The best order of 7 unequal ions on a ring

7 classical particles move on a circle of radius 1: 1 of kind A (charge q = 1), 3 of kind B (charge q = 3), 2 of kind C (charge q = 6) and 1 of kind D (charge q = 9). A pair at chord distance r adds qq′/r. Find the order in the ground state, and enclose its energy E₀.

Bounds, including the cost of other orders, are rounded outwards (lower ones down, upper ones up), and the closest rival's energy down and its slack up. Percentages come from the printed bounds.

Clusters first. Each pair is best off diametrically opposite, which gives AB 3 × 1.5, AC 2 × 3, AD 1 × 4.5, BB 3 × 4.5, BC 6 × 9, BD 3 × 13.5, CC 1 × 18, CD 2 × 27. So E₀ ≥ 195. The sum of a triple's three such pair energies has the minimum (certified as below) ABB 8.437 (×3), ABC 14.895 (×6), ABD 21.231 (×3), ACC 26.110 (×1), ACD 37.140 (×2), BBB 15.588 (×1), BBC 25.733 (×6), BBD 35.587 (×3), BCC 41.122 (×3), BCD 56.052 (×6), CCD 82.851 (×1). Each pair lies in 5 triples, and dividing the total by 5 gives E₀ ≥ 219.60. The 35 clusters of 4, divided by 10, give 239.35. The 21 clusters of 5, divided by 10, give 256.20.

In a fixed cyclic order a pair's angle θ stays between 0 and 2π, and with r = 2 sin(θ/2) its energy has a second derivative of at least (1/8)qq′. Under shifts δ with Σqδ = 0, the pairs' Taylor terms ½ × (1/8)qq′(δ − δ′)² add up to (31/16)Σqδ², as Σq = 31. So trial angles with net torques G (per radian) bound their whole order by E ≥ E_trial − Σ (4/31)G²/q. Take ABCBCBD at 0, 31.5, 84.8, 138.5, 192.3, 246.8, 310.8 degrees. For each later particle, a row gives the distance, the pair energy and the torque on that particle, each calculated from the angles.
A₁ | 0.543, 5.526074, 9.797 | 1.349, 4.449043, 2.436 | 1.87, 1.604046, 0.304 | 1.988, 3.017365, −0.163 | 1.67, 1.796735, −0.592 | 0.833, 10.810011, −11.806
B₂ | 0.897, 20.065135, 19.991 | 1.608, 5.598012, 2.071 | 1.972, 9.127826, 0.772 | 1.906, 4.722295, −0.751 | 1.295, 20.850867, −12.272
C₃ | 0.903, 19.926657, 19.681 | 1.613, 22.320194, 8.183 | 1.975, 9.112186, 0.722 | 1.841, 29.33173, −6.225
B₄ | 0.905, 19.892373, 19.605 | 1.621, 5.551765, 2.006 | 1.995, 13.530535, 0.455
C₅ | 0.916, 19.656066, 19.082 | 1.719, 31.417033, 9.346
B₆ | 1.06, 25.475579, 20.385
particle | G | slack
A₁ | 0.024 | 7.43×10⁻⁵
B₂ | −0.014 | 8.43×10⁻⁶
C₃ | 0.066 | 9.37×10⁻⁵
B₄ | −0.01 | 4.30×10⁻⁶
C₅ | −0.031 | 2.07×10⁻⁵
B₆ | 0.082 | 0.000289
D₇ | −0.117 | 0.000196
The rows' pair energies sum to 27.203274 + 60.364135 + 80.690767 + 38.974673 + 51.073099 + 25.475579. The minimum for ABCBCBD is therefore in [283.78084, 283.78153].

trial for ABCBCBD | lower | upper | gap/E₀
equal spacing | 260 | 290 | 11%
equilibrium rounded to 5° | 281.9 | 284.0 | 0.74%
equilibrium rounded to 1° | 283.65 | 283.80 | 0.053%
equilibrium rounded to 0.1° | 283.78084 | 283.78153 | 0.00024%
Measured from the final upper bound, the cluster bounds leave 31%, 23%, 16% and 9.7%.

The closest rival, ACBCBBD, taken at 0, 43, 96.9, 150.6, 203.8, 245.8, 308.9, has the torques −0.033, 0.0211, 0.0233, −0.0175, −0.1122, 0.0565, 0.0618, so it can't go below its energy less its slack, 283.79042 − 0.00092 = 283.7895. Certifying all 30 orders (up to rotation and reflection) at their equilibria, in interval arithmetic, took 0.04 s. The table has the lowest 14 and the highest two.
rank | order | spacings, each to the nearest degree | E, at least
1 | ABCBCBD | 31, 53, 54, 54, 55, 64, 49 | 283.781439
2 | ACBCBBD | 43, 54, 54, 53, 42, 63, 51 | 283.79033
3 | ACBBDBC | 42, 53, 42, 63, 64, 55, 42 | 283.8253
4 | ACBBCBD | 43, 53, 41, 53, 54, 64, 51 | 283.8626
5 | ABDBCBC | 31, 63, 64, 55, 54, 54, 40 | 283.903
6 | ABCCBBD | 32, 54, 67, 53, 42, 63, 49 | 283.944
7 | ABCBDBC | 30, 53, 54, 64, 64, 54, 40 | 283.978
8 | ABBCCBD | 31, 41, 53, 67, 55, 64, 49 | 284.047
9 | ABDBBCC | 31, 63, 63, 42, 53, 67, 41 | 284.055
10 | ACCBBBD | 43, 67, 53, 41, 41, 63, 51 | 284.091
11 | ABBDBCC | 30, 41, 63, 64, 55, 67, 40 | 284.187
12 | ABCBBCD | 32, 53, 53, 41, 54, 78, 49 | 284.245
13 | ABBCBCD | 31, 41, 53, 54, 54, 78, 49 | 284.276
14 | ABCCBDB | 29, 53, 67, 55, 64, 62, 30 | 284.334
29 | ABBBCDC | 30, 40, 41, 53, 78, 78, 40 | 285.06
30 | ABBCDCB | 29, 40, 53, 78, 78, 53, 29 | 285.28
The first equilibrium's energy is at most 283.781440. So 283.781439 ≤ E₀ ≤ 283.781440, and the ground state is ABCBCBD. Any inequivalent order costs at least 0.0088 more, about 0.0031% of E₀.